Sharing out the kinetic energy in HeH₄⁵⁺ as a piece of the body-centred cubic lattice

Nuclei 1–5, of charges 1, 2, 1, 1, 1, are fixed at (0,1,1), (1,0,2), (2,1,1), (3,0,0) and (3,2,2), in units of 0.8/√3. An electron in ℝ³, at distances r₁, …, r₅ from them, has H = −½Δ − 1/r₁ − 2/r₂ − 1/r₃ − 1/r₄ − 1/r₅ in atomic units. How well do fragments of fewer than 5 nuclei bound its ground energy E from below?

Bounds are rounded outwards (lower ones down, upper ones up). Gaps, and the percentages of them closed, come from the printed bounds.

The point group Cs makes the sites within {4,5} equivalent. The distances are
site | to 1 | to 2 | to 3 | to 4 | to 5
1 | 0 | 0.8 | 0.924 | 1.53 | 1.53
2 | 0.8 | 0 | 0.8 | 1.31 | 1.31
3 | 0.924 | 0.8 | 0 | 0.8 | 0.8
4 | 1.53 | 1.31 | 0.8 | 0 | 1.31

If H is an average of Hamiltonians with charges on fewer sites, E is at least the average of their ground energies, since H's ground state is a trial state for each of these fragments. If each fragment's weight is shared among its images under Cs, it's enough to match the total charges 1 on {1}, 2 on {2}, 1 on {3} and 2 on {4,5}. Single atoms do best with charge 6 each and the weights 1/6, 1/3, 1/6 and 1/3, which gives E ≥ −18. For more sites, a search with linear programs picks weights, and charges in steps of 0.5. Beyond pairs it skips some sets of sites, favouring the most spread out. Pairs are certified in spheroidal coordinates, larger fragments by Birman–Schwinger.

With nearest-neighbour pairs:
−½Δ − 2/r₁ − 4/r₂ (sites 0.8 apart) ≥ −10.599, weight 1/2
−½Δ − 2/r₃ − 4/r₄ (sites 0.8 apart) ≥ −10.599, weight 1/2
The charges add up: (1/2)(2) = 1 on {1}; (1/2)(4) = 2 on {2}; (1/2)(2) = 1 on {3}; (1/2)(4) = 2 on {4,5}. So E ≥ −(1/2)(10.599) − (1/2)(10.599) ≥ −10.599.

With all pairs:
−½Δ − 3/r₁ − 3/r₃ (sites 0.924 apart) ≥ −8.516, weight 1/3
−½Δ − 3/r₂ − 3/r₄ (sites 1.31 apart) ≥ −7.232, weight 2/3
The charges add up: (1/3)(3) = 1 on {1}; (2/3)(3) = 2 on {2}; (1/3)(3) = 1 on {3}; (2/3)(3) = 2 on {4,5}. So E ≥ −(1/3)(8.516) − (2/3)(7.232) ≥ −7.660.

With triples:
−½Δ − 2/r₁ − 2/r₂ − 2.5/r₄ (sites 0.8, 1.53, 1.31 apart) ≥ −6.887, weight 1/2
−½Δ − 2/r₂ − 2/r₃ − 1.5/r₄ (sites 0.8, 1.31, 0.8 apart) ≥ −6.505, weight 1/2
The charges add up: (1/2)(2) = 1 on {1}; (1/2)(2) + (1/2)(2) = 2 on {2}; (1/2)(2) = 1 on {3}; (1/2)(2.5) + (1/2)(1.5) = 2 on {4,5}. So E ≥ −(1/2)(6.887) − (1/2)(6.505) ≥ −6.696.

With quadruples:
−½Δ − 0.5/r₁ − 2/r₂ − 1.5/r₃ − 1/r₄ (sites 0.8, 0.924, 1.53, 0.8, 1.31, 0.8 apart) ≥ −5.553, weight 1/3
−½Δ − 1/r₁ − 2/r₂ − 1.5/r₃ − 1/r₄ ≥ −6.189, weight 1/3
−½Δ − 1.5/r₁ − 2/r₂ − 2/r₄ − 2/r₅ (sites 0.8, 1.53, 1.53, 1.31, 1.31, 1.31 apart) ≥ −7.333, weight 1/3
The charges add up: (1/3)(0.5) + (1/3)(1) + (1/3)(1.5) = 1 on {1}; (1/3)(2) + (1/3)(2) + (1/3)(2) = 2 on {2}; (1/3)(1.5) + (1/3)(1.5) = 1 on {3}; (1/3)(1) + (1/3)(1) + (1/3)(4) = 2 on {4,5}. So E ≥ −(1/3)(5.553) − (1/3)(6.189) − (1/3)(7.333) ≥ −6.359.

All 5 nuclei together, with 10 Sturmian shells each, give −6.274 ≤ E ≤ −6.260 in 2.0 s. Gaps are measured from −6.260.
fragments | site sets tried | lower | gap/(−E) | previous gap closed | added time
atoms | 4 | −18 | 188% | – | –
nearest-neighbour pairs | 3 | −10.599 | 69% | 63% | 0.3 s
all pairs | 7 | −7.660 | 22% | 68% | 0.4 s
triples | 6 | −6.696 | 7.0% | 69% | 9.5 s
quadruples | 4 | −6.359 | 1.6% | 77% | 16 s

By weight, the chosen pairs are 1.18 apart, against 1.11 over all 10 pairs. Searching again without one pair and its equivalents takes −7.660 to −8.401 for {2,4} and −7.699 for {1,3}. The pair bound lets each fragment choose its own state, with these uncertified moments:
state | ⟨−½Δ⟩ | ⟨1/r⟩ at 1 | ⟨1/r⟩ at 2 | ⟨1/r⟩ at 3 | ⟨1/r⟩ at 4,5
{1,3}, charges 3, 3 | 4.44 | 2.16 | – | 2.16 | –
{2,4}, charges 3, 3 | 3.95 | – | 1.86 | – | 1.86
all 5 | 2.4 | 1.29 | 1.96 | 1.61 | 0.944
On average they pay 4.11 of kinetic energy for 11.8 of attraction, where the real state pays 2.4 for 8.7.

The nuclei repel by at least 13.71, so the −10.599 from nearest-neighbour pairs, unlike the atoms' bound, puts this geometry above −2, the energy of He⁺ and 4 distant bare nuclei.